Grand potential of free fermions on a three-dimensional net with coordination 3, 5 and 6 at T = 1/2

The infinite net has sites A, B and C in each cell (r₁,r₂,r₃). The bonds are A–B(−1,0,0), A–C, A–C(0,0,−1), B–B(0,0,1), B–C, B–C(0,1,0), C–C(0,0,1) and their translates, where a bare letter means cell 0. Spinless fermions hop with the one-particle matrix h, whose elements are −1 on every bond, at zero chemical potential. With Boltzmann's constant 1, bound W = −T ln 2 − Ω, where Ω is the grand potential per site.

Bounds are rounded outwards (lower ones down, upper ones up), and the gaps between them come from the printed numbers.

Over h's eigenvalues ε, Ω = ⟨ε⟩/2 − T⟨ln 2cosh(ε/2T)⟩. So W is the mean of g(x) = (1/2) ln cosh(√x) over the spectrum of x = h². As a sum of T ln(1 + x/ν²) over Matsubara frequencies ν, g has derivatives of alternating sign. The absolute entries of h map the site weights (4, 6, 7) to (20, 30, 34), at most 5 times as much, so x ≤ 25.

Summing the squares in a row of hᵏ gives the diagonal of h²ᵏ.
At A, h²: 3×1² = 3; h⁴: 3² + 14×1² = 23; h⁶: 2×8² + 7² + 2×3² + 15×2² + 22×1² = 277; h⁸: 23² + 2×19² + 2×17² + 2×15² + 6×14² + 2×11² + 7×4² + 24×3² + 24×2² + 24×1² = 4145.
At B, h²: 5×1² = 5; h⁴: 5² + 4×2² + 12×1² = 53; h⁶: 2×12² + 2×11² + 7² + 8×3² + 12×2² + 22×1² = 721; h⁸: 53² + 4×33² + 2×20² + 2×19² + 2×15² + 6×14² + 6×6² + 15×4² + 32×3² + 8×2² + 22×1² = 11111.
At C, h²: 6×1² = 6; h⁴: 6² + 4×2² + 14×1² = 66; h⁶: 2×13² + 2×12² + 2×8² + 4² + 8×3² + 12×2² + 22×1² = 912; h⁸: 66² + 4×33² + 2×23² + 2×21² + 2×19² + 2×18² + 2×17² + 4×14² + 6×6² + 10×4² + 38×3² + 16×2² + 16×1² = 14182.

For k = 0, 1, …, the moments mₖ = ⟨xᵏ⟩ begin 1, 14/3, 142/3, 1910/3, 29438/3, 492914/3, 8753770/3, 54219564. The means of (25 − x)xᵏ begin 61/3, 208/3, 1640/3, 6104, 81012, 3569080/3.

A Gauss, Radau or Lobatto rule replaces the spectrum by a few weighted nodes with the same moments up to order K, fixing none, one or both ends of x's range as nodes. The others are the roots of a polynomial that is orthogonal under the weight which vanishes at those ends. The rule integrates a Hermite interpolant of g, whose remainder has one sign, so rules with a node at 0 give lower bounds and the others upper bounds.
K = 1: Lobatto gives (61/75) g(0) + (14/75) g(25), so W ≥ 0.401.
   Gauss gives g(14/3), so W ≤ 0.741.
K = 2: Radau gives (115/213) g(0) + (98/213) g(71/7), so W ≥ 0.573.
   Radau gives 0.9418 g(208/61) + (230/3951) g(25) ≈ 0.5547 + 0.1254, so W ≤ 0.681.
K = 3: Lobatto gives 0.4616 g(0) + 0.5138 g(205/26) + 0.02463 g(25) ≈ 0 + 0.544 + 0.053, so W ≥ 0.597.
   Gauss, from the roots of 115x² − 1871x + 3288, gives 0.7829 g(2.004) + 0.2171 g(14.27) ≈ 0.3052 + 0.3349, so W ≤ 0.641.
K = 4: Radau, from the roots of 411x² − 8807x + 33256, gives 0.3491 g(0) + 0.5236 g(4.894) + 0.1273 g(16.53) ≈ 0 + 0.4008 + 0.2147, so W ≥ 0.615.
   Radau, from the roots of 7097x² − 96989x + 139912, gives 0.7220 g(1.639) + 0.2672 g(12.03) + 0.01080 g(25) ≈ 0.239 + 0.371 + 0.023, so W ≤ 0.633.
K = 5: Lobatto, from the roots of 34978x² − 641244x + 1976553, gives 0.3006 g(0) + 0.52193 g(3.9210) + 0.17167 g(14.412) + 0.005846 g(25) ≈ 0 + 0.34079 + 0.26640 + 0.01259, so W ≥ 0.6197.
   Gauss, from the roots of 69664x³ − 1971673x² + 13428301x − 13692296, gives 0.630404 g(1.2332) + 0.298853 g(8.655) + 0.0707428 g(18.415) ≈ 0.16402 + 0.33644 + 0.12728, so W ≤ 0.6278.

Gaps are relative to the last row's midpoint, W ≈ 0.624, and some odd K are skipped.
K | W ≥ | W ≤ | gap/W
6 | 0.6224 | 0.6261 | 0.59%
7 | 0.6232 | 0.6250 | 0.29%
8 | 0.62378 | 0.62462 | 0.13%
10 | 0.62410 | 0.62430 | 0.032%
12 | 0.624176 | 0.624224 | 0.0077%
14 | 0.624195 | 0.624208 | 0.0021%
These rules and 14 exact moments took 0.3 s. The high-temperature series begins 7/6 − 71/36 + 191/27 − 250223/7560 ≈ −26.83, with growing terms. At K = 8, knowing only x ≤ 50 gives W ≤ 0.62482, and having no ceiling W ≤ 0.62498, which multiply the gap by 1.2 and 1.4.

The derivatives of ½√x tanh(√x/2T) and of √x alternate too. At K = 14, the first gives the energy −0.85599 ≤ ⟨H − μN⟩ ≤ −0.85587 per site, hence for the entropy s = (⟨H − μN⟩ − Ω)/T, 0.22955 ≤ s ≤ 0.22983. The second gives −0.923 ≤ Ω ≤ −0.908 at T = 0.